Finite-size gap criteria for a qutrit chain with a matrix-product ground state

On an infinite chain with the states |0⟩, |1⟩, |2⟩, Ω has amplitudes ⋯A(s₁)A(s₂)⋯, where
A(0) = [[1,−1], [1,0]]
A(1) = [[1,0], [1,−1]]
A(2) = [[1,−1], [0,−1]]
In H = Σhᵢ, each h projects 2 adjacent sites on the kernel of their density matrix in Ω. Bound the bulk gap Δ.

All bounds are rounded outwards (lower ones down, upper ones up). The percentage width comes from the printed bounds, as does the percentage after “at least”, which is rounded down.

The entries of A(s₁)A(s₂) give the 2-site states that occur in Ω:
(1,1): |02⟩ + |10⟩ + |11⟩ + |12⟩ + |22⟩
(1,2): −|00⟩ + |01⟩ − |10⟩ − |12⟩ − |20⟩ + |21⟩
(2,1): |00⟩ + |01⟩ + |02⟩ + |12⟩ − |20⟩ − |21⟩
(2,2): −|00⟩ − |02⟩ − |10⟩ + |11⟩ + |21⟩ + |22⟩
They span 4 of 9 dimensions. Products of length 2 span all 2×2 matrices and 3 sites have exactly 4 zero-energy states. So on any longer stretch those differ only by their end indices, and Ω is the infinite chain's only one. The range of h is the orthogonal complement, spanned by these orthogonal vectors (squared norms in brackets):
φ₁ = |00⟩ + |21⟩ (2); φ₂ = |11⟩ − |22⟩ (2); φ₃ = |00⟩ + |11⟩ − 2|12⟩ − |21⟩ + |22⟩ (8)
φ₄ = |01⟩ + |20⟩ (2); φ₅ = |01⟩ − 2|02⟩ + 2|10⟩ − |20⟩ (10)

H² is H plus anticommutators, and only those of overlapping terms can be negative. Projectors obey {h₁,h₂} ≥ −c(h₁ + h₂), where c² is the largest eigenvalue x < 1 of h₁h₂. Its distinct blocks with such an x above 0, with the inner products of the unnormalized vectors:
φ₁|0⟩, φ₂|0⟩, φ₃|0⟩, φ₄|1⟩, φ₄|2⟩, φ₅|1⟩, φ₅|2⟩ against |0⟩φ₁, |0⟩φ₂, |0⟩φ₃, |1⟩φ₄, |2⟩φ₄, |1⟩φ₅, |2⟩φ₅: [[1,0,1,0,0,0,2], [0,0,0,0,−1,2,1], [1,0,1,−2,1,4,−3], [0,1,1,0,1,0,1], [0,0,−2,0,0,0,−2], [−2,1,3,2,−1,2,−1], [0,2,−4,0,0,−4,2]]; (x − 1)³(40000x⁴ − 41625x³ + 11275x² − 699x + 9) = 0; x = 0.644
φ₁|1⟩, φ₁|2⟩, φ₂|1⟩, φ₂|2⟩, φ₃|1⟩, φ₃|2⟩, φ₄|0⟩, φ₅|0⟩ against |1⟩φ₁, |2⟩φ₁, |1⟩φ₂, |2⟩φ₂, |1⟩φ₃, |2⟩φ₃, |0⟩φ₄, |0⟩φ₅: [[0,0,0,1,0,1,1,1], [0,0,0,0,0,−2,0,−2], [0,−1,1,0,1,1,0,0], [0,0,0,1,−2,−1,0,0], [−2,1,1,−1,3,−2,1,1], [0,0,2,−1,−4,3,0,−2], [0,1,0,0,0,1,0,2], [2,−1,0,0,2,−1,−2,4]]; (x − 1)⁴(102400x⁴ − 92544x³ + 20233x² − 978x + 9) = 0; x = 0.601
So c ≤ 0.803: H² ≥ (1 − 2c)H has coefficient −0.606 and fails.

Finite-size criteria. Let εₘ be the least nonzero level of m consecutive terms. Here ε₅ ≥ 0.1878, so for weights wⱼ the translates of (Σwⱼhⱼ)² sum to at least ε₅(Σwⱼ)²H/5, by Cauchy–Schwarz. That sum counts the products of terms n apart with weight qₙ = Σwⱼwⱼ₊ₙ. Compared with q₁H², it lacks only products of commuting terms, which are ≥ 0, and h² = h bounds its excess.
Knabe's flat weights: w = (1, 1, 1, 1, 1), q = (5, 4, 3, 2, 1), so 4H² + H ≥ (5²/5)·0.1878H, which is empty unless ε₅ > 1/5.
Gosset and Mozgunov's j(m + 1 − j): w = (5, 8, 9, 8, 5), q = (259, 224, 154, 80, 25), so 224H² + 35H ≥ (35²/5)·0.1878H, and Δ ≥ 0.0491.

The transfer map E(X) = ΣA(s)XA(s)ᵀ is [[3,−2,−2,2], [2,−2,−1,1], [2,−1,−2,1], [2,−1,−1,2]] on X₁₁,X₁₂,X₂₁,X₂₂. From (x + 1)²x(x − 3) = 0 its top eigenvalue is λ = 3, with left eigenvector L = [[2,−1], [−1,2]] and right R = [[2,1], [1,2]]. The next in modulus is −1, so the correlation length is 0.910.

Upper bound. Superpose, with phases zˣ = e^(ikx), the states in which site x has B in place of A, where B(0) = 4e₂₂, B(1) = 4e₁₂ − e₂₁, B(2) = 2e₁₂ − 3e₂₁ in matrix units eᵢⱼ. A term of H feels only the copies with B under it, and each φ contributes:
φ | N = ⟨φ|BA + zAB⟩ | tr(N†LNR)/‖φ‖²
φ₁ | (2+z)e₁₁ − 2e₁₂ + (1+z)e₂₁ | 10 + 4 cos k
φ₂ | (4−3z)e₁₁ + (−2+2z)e₁₂ + (2−2z)e₂₁ + (−3+4z)e₂₂ | 52 − 49 cos k
φ₃ | (2+2z)e₁₁ + (4−6z)e₁₂ + (5−3z)e₂₁ + e₂₂ | 34 − (55/2) cos k
φ₄ | (2+z)e₁₁ + e₂₁ − e₂₂ | 10 + 7 cos k
φ₅ | (6−5z)e₁₁ + 4ze₁₂ + 5e₂₁ + (3−4z)e₂₂ | 178/5 − 23 cos k
The sum 708/5 − (177/2) cos k, over λ²tr(LR) = 54, is the energy per site: 767/180 at k = π. Less their component 11/6 along Ω, copies 0,1,2,3 sites apart overlap by 287/36, −565/108, 715/324, −715/972, and the Fourier sum of all overlaps is the squared norm per site, 451/18. So Δ ≤ 0.171. The single mode Σₓe^(ikx)(Oₓ − ⟨O⟩)Ω with O = |1⟩⟨2| and k = π gives 37/50. Optimizing B on 1, 2, 3, 4, 5 sites (8, 24, 72, 216, 648 parameters, 3 s) gives Δ ≤ 0.168, 0.1604, 0.1598, 0.1598, 0.1598 at k = π.

The lower bounds from each length follow, except Knabe's, which is never positive. A semidefinite program also finds a γ for which H² − γH splits into positive m-term pieces and positive distant products, so Δ ≥ γ.
m | largest matrix | εₘ ≥ | Gosset–Mozgunov | unknowns in the program | γ | seconds
2 | 14 | 0.1971 | none | 9 | fails (≈ −0.14) | 0.01
3 | 41 | 0.2074 | none | 144 | 0.134 | 0.07
4 | 122 | 0.1968 | none | 1521 | 0.1564 | 2
5 | 365 | 0.1878 | 0.0491 | – | not run | 0.2

So 0.1564 ≤ Δ ≤ 0.1598, a width of 2.1% of the upper bound. The level ε₅ exceeds Δ by at least 17%.

Multiplying A(2) by t and rebuilding h gives these brackets, from γ on 4 terms and B on 4 sites:
t | correlation length | Δ
1/3 | 1.16 | 0.0245 to 0.0247
1/2 | 0.910 | 0.0592 to 0.0598
1 | 0.910 | 0.156 to 0.160
2 | 2.47 | 0.0196 to 0.0291
3 | 4.98 | 0 to 0.00325